A particle in a convex quadrilateral

The vertices are A(0, 0), B(6, 0), C(5, 4) and D(1, 2). Bound the lowest eigenvalue λ of the continuum −∇² with hard walls.

Bounds are rounded outwards (lower ones down, upper ones up), and mean energies are rounded up. Gaps and errors come from the printed bounds.

Each side has a linear function d that vanishes on it, and a point's distance from it is d/|∇d|.

side | function | length | value at (7/2, 3/2) | length/distance
AB | d₁ = y | 6 | 3/2 | 4
BC | d₂ = 24 − 4x − y | √17 | 17/2 | 2
CD | d₃ = x + 3 − 2y | 2√5 | 7/2 | 20/7
DA | d₄ = 2x − y | √5 | 11/2 | 10/11

The area is S = 15, the perimeter P = 16.831, and the last column adds up to Q = 9.7662. As 9d₁ + d₂ + 4d₃ = 36, the inradius is R ≤ 36/(9 + √17 + 4√5) ≤ 1.632. With j = 2.4048255… the first zero of J₀, the classical inequalities for convex regions give:

name | inequality | bound
Hersch | λ ≥ (π/2R)² | 0.9264
Makai | λ ≥ (πP/4S)² | 0.7766
Faber–Krahn | λ ≥ πj²/S | 1.211
Pólya–Szegő | λ ≤ j²Q/2S | 1.883
Pólya | λ ≤ (πP/2S)² | 3.107

Next, |∇ψ|² = (3/8)(∂xψ − ∂yψ)² + (1/16)(∂xψ + 3∂yψ)² + (1/16)(3∂xψ + ∂yψ)². The longest chords in these directions are 3×(1, −1) (between B and (3, 3)), (4/3)×(1, 3) (between C and (11/3, 0)) and (24/13)×(3, 1) (between A and (72/13, 24/13)). On a chord t×v, the squared derivative along v costs at least π²/t², so λ ≥ π²(1/24 + 9/256 + 169/9216) ≥ 0.9391.

Barta's bound is the infimum of −∇²φ/φ for a positive φ. With φ = d₁ d₂ d₃^0.9 d₄^0.1 that ratio is

0.45/d₃² + 0.45/d₄² + 2/(d₁d₂) + 3.6/(d₁d₃) + 0.2/(d₁d₄) + 3.6/(d₂d₃) + 1.4/(d₂d₄) − 0.72/(d₃d₄).

Exact Bernstein coefficients on 15 triangles show it to be at least 0.998. At (3.9, 1.6), where d = (1.6, 6.8, 3.7, 6.2), it is 1.002. This bound is below Faber–Krahn's.

Crouzeix–Raviart elements prove λ₂ ≥ 2.89, so Temple's bound is mean − variance/(2.89 − mean). The trial states are d₁d₂d₃d₄ times a polynomial. The mean energy and variance below belong to the polynomial that is best for Temple, and Rayleigh's upper bound has its own.

degree | terms | mean | variance | Temple | Rayleigh | gap/Rayleigh | time
0 | 1 | 1.698 | 1.435 | 0.494 | 1.698 | 71% | 7 ms
1 | 3 | 1.590 | 0.510 | 1.197 | 1.587 | 25% | 9 ms
2 | 6 | 1.560 | 0.153 | 1.444 | 1.547 | 6.7% | 10 ms
4 | 15 | 1.658 | 0.161 | 1.527 | 1.542 | 0.97% | 20 ms
6 | 28 | 1.67923 | 0.17451 | 1.5350 | 1.5407 | 0.37% | 30 ms
8 | 45 | 1.67354 | 0.1672 | 1.5360 | 1.54030 | 0.28% | 50 ms

Lehmann–Goerisch with 496 quintic finite-element functions gives 1.540026 ≤ λ ≤ 1.540027. Measured from the latter, Temple's error at degree 8 is about 15 times Rayleigh's. At D, with 143.1°, ψ grows as r^1.26, but these polynomials as r².